Two strictly correlated electrons in a dot of 16 squares

In the continuous plane, the density ρ is constant on unit squares, listed with their lowest corners: A (3,0) 0.1, B (1,1) 0.1, C (2,1) 0.15, D (3,1) 0.15, E (4,1) 0.1, F (1,2) 0.15, G (2,2) 0.2, H (3,2) 0.2, J (4,2) 0.15, K (5,2) 0.05, L (0,3) 0.05, M (1,3) 0.1, P (2,3) 0.15, Q (3,3) 0.15, R (4,3) 0.1, Y (3,4) 0.1. Pairs at distance d repel with w = 1/d. V is the least mean repulsion of any plan, a joint distribution of the 2 positions with density ρ.

Bounds on V are rounded outwards (lower ones down, upper ones up). Gaps come from the printed numbers.

With ∫rρ = (6.1, 5.05) and ∫r²ρ ≈ 36.033, the mean d² of a pair is at most about 2(36.033 − 62.713/2) = 9.353, which would need a fixed centre of mass. As w is falling and convex in d², V ≥ 0.326.

A plan on cell centres becomes a continuous one, with the same distances, when all particles slide together across their cells. This one gives V ≤ 0.385:
probability | cells | d² | repulsion, rounded
0.1 | AQ | 9 | 0.3333
0.1 | BH | 5 | 0.4472
0.05 | CQ | 5 | 0.4472
0.1 | CY | 10 | 0.3162
0.05 | DM | 8 | 0.3536
0.1 | DP | 5 | 0.4472
0.05 | EG | 5 | 0.4472
0.05 | EP | 8 | 0.3536
0.15 | FJ | 9 | 0.3333
0.05 | GK | 9 | 0.3333
0.1 | GR | 5 | 0.4472
0.05 | HL | 10 | 0.3162
0.05 | HM | 5 | 0.4472

For a lower bound, take any plan and round each coordinate up or down at random, independently and without bias, to a mesh of spacing h. That adds a variance of h²/6 on average, so if w″ ≤ κ the repulsion rises by at most κh²/6 for each pair and axis, or κh²/3 in all. Lowering 1/d to (3c² − d²)/(2c³) for d < c makes κ = 2/c³. Whatever the plan, each cell's weight goes equally to its corners, giving node occupations m. So for any potential u on the nodes, the rounded plan costs at least the mesh bound, Σmu + min(repulsion − Σu), minimized over all their configurations. For h = 1 and c = 2.8, with an optimal u rounded:
y = 0, x = 3, 4: m = 0.025, 0.025; u = 0.078, 0.061
y = 1, x = 1, 2, 3, 4, 5: m = 0.025, 0.0625, 0.1, 0.0875, 0.025; u = 0.046, 0.122, 0.161, 0.144, 0.076
y = 2, x = 1, 2, 3, 4, 5, 6: m = 0.0625, 0.15, 0.175, 0.15, 0.075, 0.0125; u = 0.085, 0.191, 0.258, 0.22, 0.115, 0.041
y = 3, x = 0, 1, 2, 3, 4, 5, 6: m = 0.0125, 0.075, 0.15, 0.175, 0.15, 0.075, 0.0125; u = 0.019, 0.093, 0.198, 0.252, 0.228, 0.122, 0.049
y = 4, x = 0, 1, 2, 3, 4, 5: m = 0.0125, 0.0375, 0.0625, 0.1, 0.0875, 0.025; u = 0, 0.054, 0.13, 0.169, 0.152, 0.083
y = 5, x = 3, 4: m = 0.025, 0.025; u = 0.073, 0.055
Rounded down, Σmu is 0.3347 and the minimum is 0.0023, with particles at (3, 2) and (3, 5).

Finer meshes, with upper bounds from sliding plans across cells of side h (the best of which stands for V in gap/V), give
h | nodes | c | mesh bound | κh²/3, rounded up | V ≥ | V ≤ | gap/V | time
1 | 28 | 2.8 | 0.337 | 0.031 | 0.306 | 0.385 | 22% | 0.01 s
1/2 | 87 | 2.7 | 0.3497 | 0.0085 | 0.3412 | 0.3644 | 6.5% | 0.02 s
1/3 | 178 | 2.7 | 0.3511 | 0.0038 | 0.3473 | 0.3608 | 3.8% | 0.07 s
1/4 | 301 | 2.7 | 0.3518 | 0.0022 | 0.3496 | 0.3599 | 2.9% | 0.2 s
1/6 | 643 | 2.7 | 0.3522 | 0.0010 | 0.3512 | 0.3591 | 2.2% | 0.7 s
1/8 | 1113 | 2.7 | 0.3523 | 0.0006 | 0.3517 | 0.3589 | 2.0% | 2 s

Averages over the finest plan (uncertified):
one electron in | its partner's position | distance
A, around (3.5, 0.5) | (3.0, 3.2) | 2.8
B, around (1.5, 1.5) | (3.7, 3.0) | 2.7
C, around (2.5, 1.5) | (3.8, 3.8) | 2.8
D, around (3.5, 1.5) | (2.5, 3.9) | 2.8
E, around (4.5, 1.5) | (2.2, 3.1) | 2.8
F, around (1.5, 2.5) | (4.3, 2.5) | 2.8
G, around (2.5, 2.5) | (4.8, 2.5) | 2.8
H, around (3.5, 2.5) | (1.3, 2.7) | 2.8
J, around (4.5, 2.5) | (1.7, 2.5) | 2.8
K, around (5.5, 2.5) | (2.6, 2.5) | 2.9
L, around (0.5, 3.5) | (3.3, 2.4) | 3.0
M, around (1.5, 3.5) | (3.8, 2.0) | 2.8
P, around (2.5, 3.5) | (3.8, 1.2) | 2.8
Q, around (3.5, 3.5) | (2.5, 1.1) | 2.7
R, around (4.5, 3.5) | (2.2, 2.0) | 2.8
Y, around (3.5, 4.5) | (3.0, 1.8) | 2.8